Mean-field theory and entanglement in the transverse-field Ising model on a graph of five sites and five bonds

Each site has a spin ½ with Pauli matrices X, Y, Z, and a string is a product of these. Is the lowest energy of a product of single-site states also a lower bound on the lowest eigenvalue E₀?
  (a) H = Z₁Z₂ + 2Z₂Z₃ + 2Z₂Z₄ + 2Z₂Z₅ + 2Z₄Z₅ − 2X₁ − 5X₂ − 5X₃ − 5X₄ − 5X₅
  (b) H = Z₁Z₂ + Z₂Z₃ − 2Z₂Z₄ − 2Z₂Z₅ + 3Z₄Z₅ − X₁ − X₂ − X₃ − 3X₄ − 3X₅

Bounds are rounded outwards (lower ones down, upper ones up). Percentages come from the rounded numbers as printed.

(a) Such a product, with Bloch vectors (xᵢ, yᵢ, zᵢ), has the energy E = z₁z₂ + 2z₂z₃ + 2z₂z₄ + 2z₂z₅ + 2z₄z₅ − 2x₁ − 5x₂ − 5x₃ − 5x₄ − 5x₅. Each vector has length at most 1, so with one Lagrange multiplier for each site,
  L = 2(x₁² + z₁²) + 5(x₂² + z₂²) + 5(x₃² + z₃²) + 5(x₄² + z₄²) + 5(x₅² + z₅²) ≤ 22,
and completing the squares gives
  2E + L + 22 = 2(x₁ − 1)² + 5(x₂ − 1)² + 5(x₃ − 1)² + 5(x₄ − 1)² + 5(x₅ − 1)² + (1/2)(2z₁ + z₂)² + (1/5)(2z₂ + 5z₃)² + (1/5)(2z₂ + 5z₄ + 2z₅)² + (3/35)(2z₂ + 7z₅)² + (179/70)z₂².
So every product of single-site states, and every mixture of them, has E ≥ −(22 + 22)/2 = −22.

Now allow entanglement, and start from the state with X₁ = X₂ = X₃ = X₄ = X₅ = 1. With c = cos θ and s = sin θ, U = exp(iθG/2) has U†PU = cP + i·sPG if P anticommutes with G. Apply U in turn for
  G = Z₄Y₅, c₁ = 40/41, s₁ = −9/41
  G = Z₂Y₃, c₂ = 40/41, s₂ = −9/41
  G = Z₂Y₄, c₃ = 40/41, s₃ = −9/41
Only products of the fixed strings have nonzero means in the starting state, so ⟨Z₁Z₂⟩ = ⟨Z₂Z₅⟩ = 0, ⟨Z₂Z₃⟩ = s₂ = −9/41, ⟨Z₂Z₄⟩ = c₁s₃ = −360/1681, ⟨Z₄Z₅⟩ = s₁c₃ = −360/1681, ⟨X₁⟩ = 1, ⟨X₂⟩ = c₂c₃ = 1600/1681, ⟨X₃⟩ = c₂ = 40/41, ⟨X₄⟩ = c₁c₃ = 1600/1681, ⟨X₅⟩ = c₁ = 40/41. This gives ⟨H⟩ = 2·(−9/41) + 2·(−360/1681) + 2·(−360/1681) − 2 − 5·(1600/1681) − 5·(40/41) − 5·(1600/1681) − 5·(40/41) ≤ −22.5698. That is 2.6% deeper than the bound on products. So mean-field theory gives no lower bound, and every ground state is entangled.

On any set of mutually anticommuting strings P, Σ⟨P⟩² ≤ 1, because the operator Σ⟨P⟩P has the mean Σ⟨P⟩² and squares to that same number. These inequalities can be added with weights. The weighted sets
  2 × {Z₁Z₂, X₁}
  5 × {Z₂Z₃, X₃}
  5 × {Z₂Z₄, X₂}
  5 × {Z₂Z₅, X₅}
  5 × {Z₄Z₅, X₄}
add up to 2⟨Z₁Z₂⟩² + 5⟨Z₂Z₃⟩² + 5⟨Z₂Z₄⟩² + 5⟨Z₂Z₅⟩² + 5⟨Z₄Z₅⟩² + 2⟨X₁⟩² + 5⟨X₂⟩² + 5⟨X₃⟩² + 5⟨X₄⟩² + 5⟨X₅⟩² ≤ 22. By Cauchy–Schwarz, with each squared coupling divided by its coefficient in that sum,
  ⟨H⟩² ≤ 22·(1/2 + 4/5 + 4/5 + 4/5 + 4/5 + 4/2 + 25/5 + 25/5 + 25/5 + 25/5) = 2827/5,
so all states have ⟨H⟩ ≥ −23.7782.

Hence −23.7782 ≤ E₀ ≤ −22.5698, a gap of 5.4% of the trial energy's depth below the spectrum's mean (at 0). Numerically (uncertified) E₀ ≈ −22.7694, so the lower bound has 83% of the slack.

(b) Here E = z₁z₂ + z₂z₃ − 2z₂z₄ − 2z₂z₅ + 3z₄z₅ − x₁ − x₂ − x₃ − 3x₄ − 3x₅. With
  L = (3/2)(x₁² + z₁²) + 3(x₂² + z₂²) + (3/2)(x₃² + z₃²) + (7/2)(x₄² + z₄²) + (7/2)(x₅² + z₅²) ≤ 13,
we have
  2E + L + 143/21 = (1/6)(3x₁ − 2)² + (1/3)(3x₂ − 1)² + (1/6)(3x₃ − 2)² + (1/6)(3z₁ + 2z₂)² + (1/6)(2z₂ + 3z₃)² + (1/14)(7x₄ − 6)² + (1/14)(7x₅ − 6)² + (1/15)(5z₂ − 6z₄ − 6z₅)² + (1/110)(11z₄ + 6z₅)² + (17/22)z₅².
So every product of single-site states has E ≥ −(13 + 143/21)/2 = −208/21 ≥ −9.9048.

Now allow entanglement, and start from the state with X₁ = X₂ = X₃ = X₄ = X₅ = 1. Apply U in turn for
  G = Y₄Z₅, c₁ = 15/17, s₁ = −8/17
  G = Z₂Y₄, c₂ = 24/25, s₂ = 7/25
  G = Z₂Y₃, c₃ = 15/17, s₃ = −8/17
  G = Y₁Z₂, c₄ = 15/17, s₄ = −8/17
Then ⟨Z₁Z₂⟩ = s₄ = −8/17, ⟨Z₂Z₃⟩ = s₃ = −8/17, ⟨Z₂Z₄⟩ = c₁s₂ = 21/85, ⟨Z₂Z₅⟩ = 0, ⟨Z₄Z₅⟩ = s₁c₂ = −192/425, ⟨X₁⟩ = c₄ = 15/17, ⟨X₂⟩ = c₂c₃c₄ = 216/289, ⟨X₃⟩ = c₃ = 15/17, ⟨X₄⟩ = c₁c₂ = 72/85, ⟨X₅⟩ = c₁ = 15/17. This gives ⟨H⟩ = −8/17 − 8/17 − 2·(21/85) + 3·(−192/425) − 15/17 − 216/289 − 15/17 − 3·(72/85) − 3·(15/17) ≤ −10.4909. That is 5.9% deeper than the bound on products, so the ground state is entangled.

The weighted sets
  1 × {Z₁Z₂, X₁}
  1 × {Z₂Z₃, X₃}
  1 × {Z₂Z₄, X₂}
  1 × {Z₂Z₄, X₄}
  2 × {Z₂Z₅, X₅}
  2 × {Z₄Z₅, X₄}
  1 × {Z₄Z₅, X₅}
add up to ⟨Z₁Z₂⟩² + ⟨Z₂Z₃⟩² + 2⟨Z₂Z₄⟩² + 2⟨Z₂Z₅⟩² + 3⟨Z₄Z₅⟩² + ⟨X₁⟩² + ⟨X₂⟩² + ⟨X₃⟩² + 3⟨X₄⟩² + 3⟨X₅⟩² ≤ 9. By Cauchy–Schwarz,
  ⟨H⟩² ≤ 9·(1 + 1 + 4/2 + 4/2 + 9/3 + 1 + 1 + 1 + 9/3 + 9/3) = 162,
so all states have ⟨H⟩ ≥ −9√2 ≥ −12.7280.

Hence −12.7280 ≤ E₀ ≤ −10.4909, a gap of 21% of the trial energy's depth below the spectrum's mean (at 0). Numerically E₀ ≈ −10.6145, so the lower bound has 94% of the slack.